Order of two Bloch levels at Γ in a square lattice with plane group p4gm

A particle in the infinite continuum has H = −∇² + V, with

V = −0.8 C₁
C₁ = sin 2x sin y − sin x sin 2y

Lengths are in units of a/2π and energies of (2πħ/a)²/2m, for a square of side a. Reciprocal vectors G = (h, j) have integer entries, and |G|² = h² + j².

At Bloch vector k = (0, 0), sector A is even under (x, y) → (−y + π, −x + π), and odd under (−x + π, y + π). Sector B is even under (−x + π, y + π), and odd under (x + π, −y + π). Bound their lowest levels, E_A and E_B, and Δ = E_B − E_A.

Bounds are rounded outwards (lower ones down, upper ones up). Percentages, and bounds on Δ for this V, come from the printed numbers.

Term by term V ≥ −(0.8×2) = −1.6, and subdividing the cell proves V ≥ v = −1.24.

Sector A has symmetrized waves of kinetic energy 1, 2, 5, …, of which seven are needed.

function | kinetic energy t | mean square
f₁ = cos x − cos y | 1 | 1
f₂ = sin x sin y | 2 | 1/4
f₃ = cos 2x cos y − cos x cos 2y | 5 | 1/2
f₄ = sin 2x sin 2y | 8 | 1/4
f₅ = cos 3x − cos 3y | 9 | 1
f₆ = sin 3x sin y + sin x sin 3y | 10 | 1/2
f₇ = cos 3x cos 2y − cos 2x cos 3y | 13 | 1/2

C₁f₁ = f₂ − f₄ + (1/2) f₆
Vf₁ = −0.8 f₂ + 0.8 f₄ − 0.4 f₆
C₁f₂ = (1/4) f₁ + (1/4) f₃ − (1/4) f₅ + (1/4) f₇
Vf₂ = −0.2 f₁ − 0.2 f₃ + 0.2 f₅ − 0.2 f₇

So f₁ has energy θ = 1, and squared couplings (after normalization) w₂ = 0.8²/4 = 0.16, w₄ = 0.8²/4 = 0.16 and w₆ = 0.4²/2 = 0.08. Orthogonal to f₁ and f₂, H ≥ t + v ≥ 5 − 1.24 = 3.76. So E = 0.82 is a lower bound if the Schur complement of H − E on f₁ and f₂ is nonnegative. Each other function lowers that by at most the product of its couplings over t + v − E, which leaves [[a, b], [b, c]], with
a = 0.18 − 0.16/5.94 − 0.08/7.94 ≥ 0.1429
c = 0.295 − 0.02/2.94 − 0.04/6.94 − 0.02/10.94 ≥ 0.2806
b = −0.2
As a > 0 and ac ≥ b², E_A ≥ 0.82. From above, f₁ + u f₂ has energy (1 − 0.4 u + 0.5 u²)/(1 + 0.25 u²), and u = 0.7 gives E_A ≤ 0.860.

Sector B starts at t = 1, 2, 4, …, of which ten are needed.

function | t | mean square
g₁ = sin x | 1 | 1/2
g₂ = cos x sin y | 2 | 1/4
g₃ = sin 2y | 4 | 1/2
g₄ = sin 2x cos y | 5 | 1/4
g₅ = sin x cos 2y | 5 | 1/4
g₆ = cos 2x sin 2y | 8 | 1/4
g₇ = sin 3x | 9 | 1/2
g₈ = cos 3x sin y | 10 | 1/4
g₉ = sin 3x cos 2y | 13 | 1/4
g₁₀ = sin 2x cos 3y | 13 | 1/4

C₁g₁ = (1/2) g₂ − (1/2) g₃ + (1/2) g₆ − (1/2) g₈
Vg₁ = −0.4 g₂ + 0.4 g₃ − 0.4 g₆ + 0.4 g₈
C₁g₂ = (1/4) g₁ − (1/4) g₄ − (1/4) g₅ + (1/4) g₇ − (1/4) g₉ + (1/4) g₁₀
Vg₂ = −0.2 g₁ + 0.2 g₄ + 0.2 g₅ − 0.2 g₇ + 0.2 g₉ − 0.2 g₁₀

Here θ = 1, and w₂ = 0.4²/2 = 0.08, w₃ = 0.4² = 0.16, w₆ = 0.4²/2 = 0.08 and w₈ = 0.4²/2 = 0.08. Keeping g₁ and g₂, with E = 0.823 below 4 − 1.24:
a = 0.177 − 0.16/1.937 − 0.08/5.937 − 0.08/7.937 ≥ 0.0708
c = 0.5885 − 0.04/2.937 − 0.04/6.937 − 0.04/10.937 ≥ 0.5654
b = −0.2
As a > 0 and ac ≥ b², E_B ≥ 0.823. From above, g₁ + u g₂ has energy (1 − 0.4 u + u²)/(1 + 0.5 u²), and u = 0.37 gives E_B ≤ 0.926.

So far −0.037 ≤ Δ ≤ 0.106, which leaves the order open. Now let P project on a sector's n functions of least kinetic energy, listed above or not. Ritz's upper bound ignores the rest. Schur's lower bound keeps the couplings to them, but lowers V to −1.24 among them. Aronszajn's lowers W = V + 1.24 ≥ 0 to WP(PWP)⁻¹PW, and also bounds the second level, which Temple's inequality needs.

sector | n | Ritz (upper) | Schur | Aronszajn | Temple | (upper − best lower)/splitting | time
A | 1 | 1.00 | 0.44 | 0.53 | −0.29 | 1645% | 3 ms
A | 3 | 0.858 | 0.821 | 0.822 | 0.661 | 126% | 4 ms
A | 7 | 0.826419 | 0.826353 | 0.826355 | 0.825468 | 0.22% | 3 ms
A | 16 | 0.82635803 | 0.82635801 | 0.82635801 | 0.82635760 | 7.0×10⁻⁵% | 4 ms
B | 1 | 1.00 | 0.54 | 0.59 | −2.52 | 1435% | 3 ms
B | 3 | 0.878 | 0.850 | 0.851 | 0.725 | 95% | 3 ms
B | 7 | 0.865 | 0.853 | 0.853 | 0.787 | 42% | 4 ms
B | 17 | 0.854941 | 0.854924 | 0.854924 | 0.854616 | 0.060% | 4 ms
B | 40 | 0.85492536 | 0.85492535 | 0.85492535 | 0.85492532 | 3.5×10⁻⁵% | 6 ms

Hence 0.02856732 ≤ Δ ≤ 0.02856735, and A is lower. Among all the levels at this k (uncertified), E_A is band 2 and E_B is shared by bands 3 and 4.

First-order perturbation theory gives Δ = 0, missing the splitting. Second order gives 1 − 0.16/1 − 0.16/7 − 0.08/9 ≈ 0.8083 for A, which is provably too low, by about 63% of |Δ|. For B it gives 1 − 0.08/1 − 0.16/3 − 0.08/7 − 0.08/9 ≈ 0.8463, which is provably too low, by about 30% of |Δ|.

With λV in place of V, the two unrounded second-order sums predict Δ ≈ 0.038095 λ².

λ | predicted | certified Δ
−1 | 0.0381 | [0.0285, 0.0286]
0.25 | 0.00238 | [0.00233, 0.00234]
0.5 | 0.00952 | [0.00877, 0.00878]
1 | 0.0381 | [0.0285, 0.0286]
2 | 0.152 | [0.0658, 0.0659]
4 | 0.610 | [0.0877, 0.0878]